Certified bond orders and charges of a C₁₂H₁₀ dianion with one square and one hexagon in the Hubbard model

The neutral parent is C₁₂H₁₀, with the SMILES [CH2]C1=CC([CH2])=C1c1ccccc1. Its 12 carbons, numbered in that order, have one π orbital each, and the 13 bonds are 1–2–3–4–5, 6–7–…–12, 2–6, 4–6 and 7–12. The Hamiltonian is H = −t Σ hᵢⱼ + U Σ nᵢ↑nᵢ↓, where hᵢⱼ = Σσ (c†ᵢσ cⱼσ + h.c.) hops along a bond. Here t = 1 and U = 2, so energies are in units of t.

Consider the lowest state of this finite lattice model with 14 π electrons and total spin S = Sᶻ = 0, or the equal mixture if there are several. We bound its expectation values of 12 local operators X, such as h₁₂, n₃, n₉↑n₉↓ and S₈·S₉. A bond's order is ⟨hᵢⱼ⟩/2.

Bounds are rounded outwards (lower ones down, upper ones up). Ratios and percentages come from the printed numbers.

The Hückel levels are ±2.430, ±1.951, ±1.136, ±1 (twice) and 0 (twice), so 14 free electrons close a shell below a gap of 1.000. A Lanczos vector of spin 0 over 627,264 determinants shows that the lowest singlet has ⟨H⟩ ≤ −7.4439, against −6.7205 for the best determinant found, a correlation energy of 0.7234. So that singlet's ⟨X⟩ lies between the least and greatest values over all moments that obey its ceiling on ⟨H⟩, make ⟨A†B⟩ a positive semidefinite matrix, and have ⟨A†Z⟩ = 0 for Z = Σnᵢ − 14 and the total Sᶻ and S⁺. They are also invariant under spin rotations and the four permutations of the atoms that preserve H. A and B run over 1, cᵢσ, nᵢ, nᵢ↑nᵢ↓, cᵢ↑cᵢ↓ and the spins Sᵢ and the families below, together with adjoints, spin-rotated images and i ↔ j.

level | added | moments | ⟨H⟩ ≥ | room under the ceiling | room/correlation energy | seconds for all X
1 | nᵢ↓cᵢ↑ on the 12 atoms | 348 | −7.9782 | 0.5343 | 74% | 3.2
2 | Sᶻᵢcⱼ↑ + S⁻ᵢcⱼ↓ on the 13 bonds | 683 | −7.6756 | 0.2317 | 32% | 11
3 | Sᶻᵢcₖ↑ + S⁻ᵢcₖ↓ on the 16 pairs i, k two bonds apart; c†ᵢσ cⱼσ′ and cᵢσ cⱼσ′ on the 13 bonds | 1661 | −7.5831 | 0.1392 | 19% | 72
4 | stationarity conditions, ⟨[H, A†B]⟩ = 0, true of any eigenstate, for A and B of the form cᵢ↑ or nᵢ↓cᵢ↑ | 1738 | −7.5786 | 0.1347 | 19% | 88

Each end of each interval on ⟨X⟩ has its own verified certificate.

X | free electrons | level 1 | level 2 | level 3 | level 4 | symmetry-averaged trial state
h₁₂ | 1.475 | [0.68, 1.75] | [0.95, 1.63] | [1.049, 1.575] | [1.141, 1.470] | 1.365
h₂₃ | 0.949 | [0.36, 1.31] | [0.63, 1.22] | [0.706, 1.164] | [0.815, 1.052] | 0.962
h₂₆ | 0.780 | [0.15, 1.19] | [0.37, 1.05] | [0.448, 0.977] | [0.585, 0.839] | 0.717
h₆₇ | 1.034 | [0.09, 1.71] | [0.55, 1.55] | [0.713, 1.477] | [0.884, 1.320] | 1.147
h₇₈ | 1.118 | [0.39, 1.36] | [0.62, 1.26] | [0.712, 1.206] | [0.807, 1.109] | 0.989
h₁₂ − h₂₆ | 0.695 | [−0.28, 1.40] | [0.05, 1.14] | [0.184, 1.030] | [0.358, 0.845] | 0.648
n₃ | 1.517 | [0.72, 1.88] | [0.95, 1.74] | [1.055, 1.672] | [1.162, 1.530] | 1.397
n₉ | 1.000 | [0.76, 1.51] | [0.84, 1.31] | [0.884, 1.239] | [1.001, 1.155] | 1.043
n₃↑n₃↓ | 0.576 | [0.00, 0.88] | [0.09, 0.75] | [0.169, 0.687] | [0.222, 0.577] | 0.448
n₉↑n₉↓ | 0.250 | [0.04, 0.54] | [0.08, 0.38] | [0.107, 0.329] | [0.158, 0.277] | 0.207
S₂·S₆ | −0.057 | [−0.63, 0.63] | [−0.26, 0.06] | [−0.181, 0.025] | [−0.171, 0.016] | −0.061
S₈·S₉ | −0.181 | [−0.64, 0.64] | [−0.44, −0.06] | [−0.384, −0.130] | [−0.348, −0.156] | −0.266

Level 2 proves that bond 1–2 has a higher order than 2–6. Level 3 proves that atom 3 has a negative π charge. Level 4 proves that atom 9 has a negative π charge. No level proves that the interaction lowers ⟨n₉↑n₉↓⟩ or that the interaction lowers ⟨S₈·S₉⟩, as in the trial state. Subtracting level 4's intervals of h₁₂ and h₂₆ would give [0.302, 0.885], 1.20 times as wide as bounding the difference itself. Stationarity narrows the intervals by 9% for S₂·S₆ up to 57% for n₉.

A worse trial state raises the ceiling. At level 3 the interval for h₂₆ then grows like this:

ceiling raised by | room | interval | width/√room
0 | 0.1392 | [0.448, 0.977] | 1.4
0.1 | 0.2392 | [0.354, 1.045] | 1.4
0.4 | 0.5392 | [0.146, 1.173] | 1.4
2 | 2.1392 | [−0.514, 1.404] | 1.3

From the first row to the third, the width goes as the room to the power 0.49, near the ½ expected if the least energy at fixed ⟨X⟩ is quadratic in ⟨X⟩.